Anticommuting sets for a compass model in a field on an infinite chain of period three

Each site has a spin ½ with Pauli matrices X, Y, Z, and a string is a product of these. H is the sum of h over all shifts of the site numbers by multiples of 3. Enclose the ground-state energy per cell, e₀, for
  (a) h = −X₁X₂ − Z₂Z₃ − Y₃Y₄ − 2X₁ − X₂ − X₃
  (b) h = −2X₁X₂ − Z₂Z₃ − 2Y₃Y₄ − X₁ − X₂ − 2X₃
  (c) h = −2X₁X₂ − Y₂Y₃ − Z₃Z₄ − 2X₁ − 2X₂ − X₃ − Z₁ − 2Z₂ − 2Z₃

Bounds are rounded outwards (lower ones down, upper ones up). Percentages come from the rounded numbers as printed.

(a) Giving each term its own lowest eigenvalue, e₀ ≥ −7. After averaging the state over shifts, a string and its shifts have the same mean. These terms anticommute:
  X₁X₂ with Z₂Z₃
  Z₂Z₃ with Y₃Y₄, X₂, X₃
  Y₃Y₄ with X₃, X₄X₅, X₄
A sum Σ aP of mutually anticommuting strings squares to Σ a², so it is at least −√(Σ a²). Splitting the terms into such groups,
  −X₃ − Z₂Z₃ ≥ −√(1 + 1) = −√2
  −2X₄ − Y₃Y₄ ≥ −√(4 + 1) = −√5
  −X₂ − X₁X₂ ≥ −2 (term by term)
and e₀ ≥ −2 − √2 − √5 ≥ −5.6503.

Putting a = ⟨P⟩ gives Σ⟨P⟩² ≤ 1 on any such set. These inequalities can be added with weights, even where the sets overlap. The weighted sets
  1 × {X₁X₂, Z₂Z₃}
  1 × {Z₂Z₃, X₂}
  1 × {Z₂Z₃, Y₃Y₄, X₃}
  2 × {Y₃Y₄, X₄}
add up to ⟨X₁X₂⟩² + 3⟨Z₂Z₃⟩² + 3⟨Y₃Y₄⟩² + 2⟨X₁⟩² + ⟨X₂⟩² + ⟨X₃⟩² ≤ 5. By Cauchy–Schwarz, with each squared coupling divided by its coefficient in that sum,
  ⟨h⟩² ≤ 5·(1 + 1/3 + 1/3 + 4/2 + 1 + 1) = 85/3,
so e₀ ≥ −5.3230.

For an upper bound, take the state (unnormalized, with Z = 1 on ↑), repeated every three sites:
  4|↑↑↑⟩ + 5|↑↑↓⟩ + 4|↑↓↑⟩ + 3|↑↓↓⟩ + 3|↓↑↑⟩ + 4|↓↑↓⟩ + 5|↓↓↑⟩ + 4|↓↓↓⟩ on sites 2, 3 and 4, with ⟨X₂⟩ = ⟨X₄⟩ = 32/33, ⟨X₃⟩ = 31/33, ⟨Z₂Z₃⟩ = ⟨Y₃Y₄⟩ = 8/33
A term's mean is the product of its parts' means in the blocks. This gives ⟨h⟩ = −(32/33)·(32/33) − 8/33 − 8/33 − 2·(32/33) − 32/33 − 31/33 = −5743/1089 ≤ −5.2736.

Hence −5.3230 ≤ e₀ ≤ −5.2736, a gap of 0.94% of the trial energy's depth below the spectrum's mean (at 0). A ring of 12 sites gives −5.282 (uncertified).

(b) Term by term, e₀ ≥ −9. Grouping the terms,
  −2X₃ − Z₂Z₃ − 2Y₃Y₄ ≥ −√(4 + 1 + 4) = −3
  −X₁ − X₂ − 2X₁X₂ ≥ −4 (term by term)
and e₀ ≥ −7.

The weighted sets
  1 × {Z₂Z₃, X₂}
  2 × {Z₂Z₃, Y₃Y₄, X₃}
  1 × {Y₃Y₄, X₄}
  2 × {Y₃Y₄, X₄X₅}
add up to 2⟨X₁X₂⟩² + 3⟨Z₂Z₃⟩² + 5⟨Y₃Y₄⟩² + ⟨X₁⟩² + ⟨X₂⟩² + 2⟨X₃⟩² ≤ 6. By Cauchy–Schwarz,
  ⟨h⟩² ≤ 6·(4/2 + 1/3 + 4/5 + 1 + 1 + 4/2) = 214/5,
so e₀ ≥ −6.5422.

For an upper bound, start from the uniform mixture with X₁ = X₁X₂ = X₃ = 1, repeated every three sites. With c = cos θ and s = sin θ, U = exp(iθG/2) has U†PU = cP + i·sPG if P anticommutes with G. Apply U, with all its repeats, in turn for
  G = Y₃Z₄, c₁ = 12/13, s₁ = −5/13
  G = Z₂Y₃, c₂ = 40/41, s₂ = 9/41
Only products of the fixed strings have nonzero means in the starting state, so ⟨X₁X₂⟩ = ⟨X₃⟩ = c₁c₂ = 480/533, ⟨Z₂Z₃⟩ = c₁s₂ = 108/533, ⟨Y₃Y₄⟩ = −s₁ = 5/13, ⟨X₁⟩ = c₁ = 12/13, ⟨X₂⟩ = c₂ = 40/41. This gives ⟨h⟩ = −2·(480/533) − 108/533 − 2·(5/13) − 12/13 − 40/41 − 2·(480/533) = −3450/533 ≤ −6.4727.

Hence −6.5422 ≤ e₀ ≤ −6.4727, a gap of 1.1% of the trial energy's depth below the spectrum's mean (at 0). A ring of 12 sites gives −6.481.

(c) Term by term, e₀ ≥ −14. These terms anticommute:
  X₁X₂ with Y₂Y₃, Z₁, Z₂
  Y₂Y₃ with Z₃Z₄, X₂, X₃, Z₂, Z₃
  Z₃Z₄ with X₃, X₄X₅, X₄
  X₁ with Z₁
  X₂ with Z₂
  X₃ with Z₃
Grouping the terms,
  −2X₁ − Z₁ ≥ −√(4 + 1) = −√5
  −2X₂ − 2Z₂ − Y₂Y₃ ≥ −√(4 + 4 + 1) = −3
  −X₃ − 2Z₃ ≥ −√(1 + 4) = −√5
  −Z₃Z₄ − 2X₄X₅ ≥ −√(1 + 4) = −√5
and e₀ ≥ −3 − 3√5 ≥ −9.7083.

The weighted sets
  1 × {X₁, Z₁}
  2 × {X₁X₂, Z₁}
  2 × {X₁X₂, Y₂Y₃, Z₂}
  4 × {Y₂Y₃, X₂, Z₂}
  4 × {Y₂Y₃, X₃, Z₃}
  3 × {Z₃Z₄, X₄}
add up to 4⟨X₁X₂⟩² + 10⟨Y₂Y₃⟩² + 3⟨Z₃Z₄⟩² + 4⟨X₁⟩² + 4⟨X₂⟩² + 4⟨X₃⟩² + 3⟨Z₁⟩² + 6⟨Z₂⟩² + 4⟨Z₃⟩² ≤ 16. By Cauchy–Schwarz,
  ⟨h⟩² ≤ 16·(4/4 + 1/10 + 1/3 + 4/4 + 4/4 + 1/4 + 1/3 + 4/6 + 4/4) = 1364/15,
so e₀ ≥ −9.5359.

For an upper bound, take the state, repeated every three sites:
  7|↑↑↑⟩ + 2|↑↑↓⟩ + 4|↑↓↑⟩ + 4|↓↑↑⟩ + |↓↑↓⟩ + 3|↓↓↑⟩ on sites 1, 2 and 3, with ⟨X₁⟩ = 84/95, ⟨Z₁⟩ = 43/95, ⟨X₂⟩ = 16/19, ⟨Z₂⟩ = 9/19, ⟨X₃⟩ = 36/95, ⟨Z₃⟩ = 17/19, ⟨X₁X₂⟩ = 74/95, ⟨Y₂Y₃⟩ = 22/95
This gives ⟨h⟩ = −2·(74/95) − 22/95 − (17/19)·(43/95) − 2·(84/95) − 2·(16/19) − 36/95 − 43/95 − 2·(9/19) − 2·(17/19) ≤ −9.2155.

Hence −9.5359 ≤ e₀ ≤ −9.2155, a gap of 3.5% of the trial energy's depth below the spectrum's mean (at 0). A ring of 12 sites gives −9.265.